Casimir inequalities for a spin-(3/2, ½, ½) Heisenberg strip with three sites, one hexagon and one octagon per cell

Each cell n ∈ ℤ has spins aₙ, bₙ and cₙ of lengths 3/2, ½ and ½ (ħ = 1), and

H = Σₙ [aₙ·bₙ + cₙ·aₙ₊₂ + aₙ·aₙ₊₁ + bₙ·cₙ₊₁].

Bound the ground-state energy per cell, e, in exact rationals by adding angular momenta.

Bounds and percentage ranges are rounded outwards (lower ends down, upper ends up). The gap and percentages come from the printed bounds.

Averaged over n, let x = ⟨aₙ·bₙ + cₙ·aₙ₊₂⟩/2, y = ⟨aₙ·aₙ₊₁⟩ and z = ⟨bₙ·cₙ₊₁⟩, so that e = 2x + y + z. A block here is two groups of spins, with one coupling inside each and one between them. The pairs in a group of total length A add up to [A(A + 1) − Σs(s + 1)]/2, and groups of lengths A ≥ B have a scalar product in [−B(A + 1), AB]. A block's lowest level, averaged over its images under the lattice's symmetries, is a linear inequality on the means, and a linear program combines these.

Single bonds give x ≥ −5/4, y ≥ −15/4 and z ≥ −3/4, so e ≥ −5/2 − 15/4 − 3/4 = −7.

Blocks of three spins:
- b₁·(a₁ + c₂) ≥ −½×(2 + 1), so x + z ≥ −3/2 (the last optimum had −2).
- a₂·(a₁ + a₃) ≥ −3/2×(3 + 1), so y ≥ −3 (was −15/4).
Then e = x + (x + z) + y ≥ −5/4 − 3/2 − 3 = −23/4 = −5.75. An optimal point is x = −5/4, y = −3, z = −1/4.

Blocks of four spins:
- a₂·(a₁ + b₂ + a₃) ≥ −3/2×(7/2 + 1), so x + 2y ≥ −27/4 (was −29/4).
Then e = (1/2)x + (1/2)(x + 2y) + (x + z) ≥ −5/8 − 27/8 − 3/2 = −11/2 = −5.5. An optimal point is x = −5/4, y = −11/4, z = −1/4.

Blocks of five spins:
- a₃·(c₁ + a₂ + b₃ + a₄) ≥ −3/2×(4 + 1), so x + y ≥ −15/4 (was −4).
Then e = (x + y) + (x + z) ≥ −15/4 − 3/2 = −21/4 = −5.25. An optimal point is x = −3/4, y = −3, z = −3/4. Such blocks of six gain nothing in x, y and z alone.

All two-group blocks of up to six among nine consecutive spins (ordered a₁, b₁, c₁, a₂, …), with 17 unknowns, stay at −21/4.

From above, take products of blocks in which two groups at full length are coupled to their least total spin. The projection theorem gives the moments, and a bond between blocks has their product. Periods of 1, 2 and 3 cells were searched.
- Single spins, repeated every two cells: point a₁, b₂, c₂ up and b₁, c₁, a₂ down. Then x = −3/4, y = −9/4 and z = −1/4, so e ≤ −4.
- Pairs: nothing lower was found.
- Up to five spins: nothing lower was found.

Numerically, locally translation-invariant density matrices on 9 spins certify e ≥ −5.024 (2 s for the best cluster tried), and a matrix-product state of bond dimension 32 certifies e ≤ −4.829 (3 s). The gap between the rational bounds −21/4 and −4 is 1.25, about 26% of |e| ≈ 4.829. By the numerical bounds, the rational lower bound's own error is 18 to 34% of that gap.

The matrix-product state has x = −0.956, y = −2.558 and z = −0.360 (uncertified). Its excess over −21/4, which includes its own error, is the sum of each inequality's slack times its multiplier:

inequality | slack | multiplier | product
x + y ≥ −15/4 | 0.236 | 1 | 0.236
x + z ≥ −3/2 | 0.184 | 1 | 0.184

These products, from the rounded means, add up to 0.420.

With coupling J on the z bonds, e = 2x + y + Jz. The inequalities above give:

J | optimal x, y, z | e ≥
0 to 1 | −5/4, −5/2, −1/4 | −5 − (1/4)J
1 to 4 | −3/4, −3, −3/4 | −9/2 − (3/4)J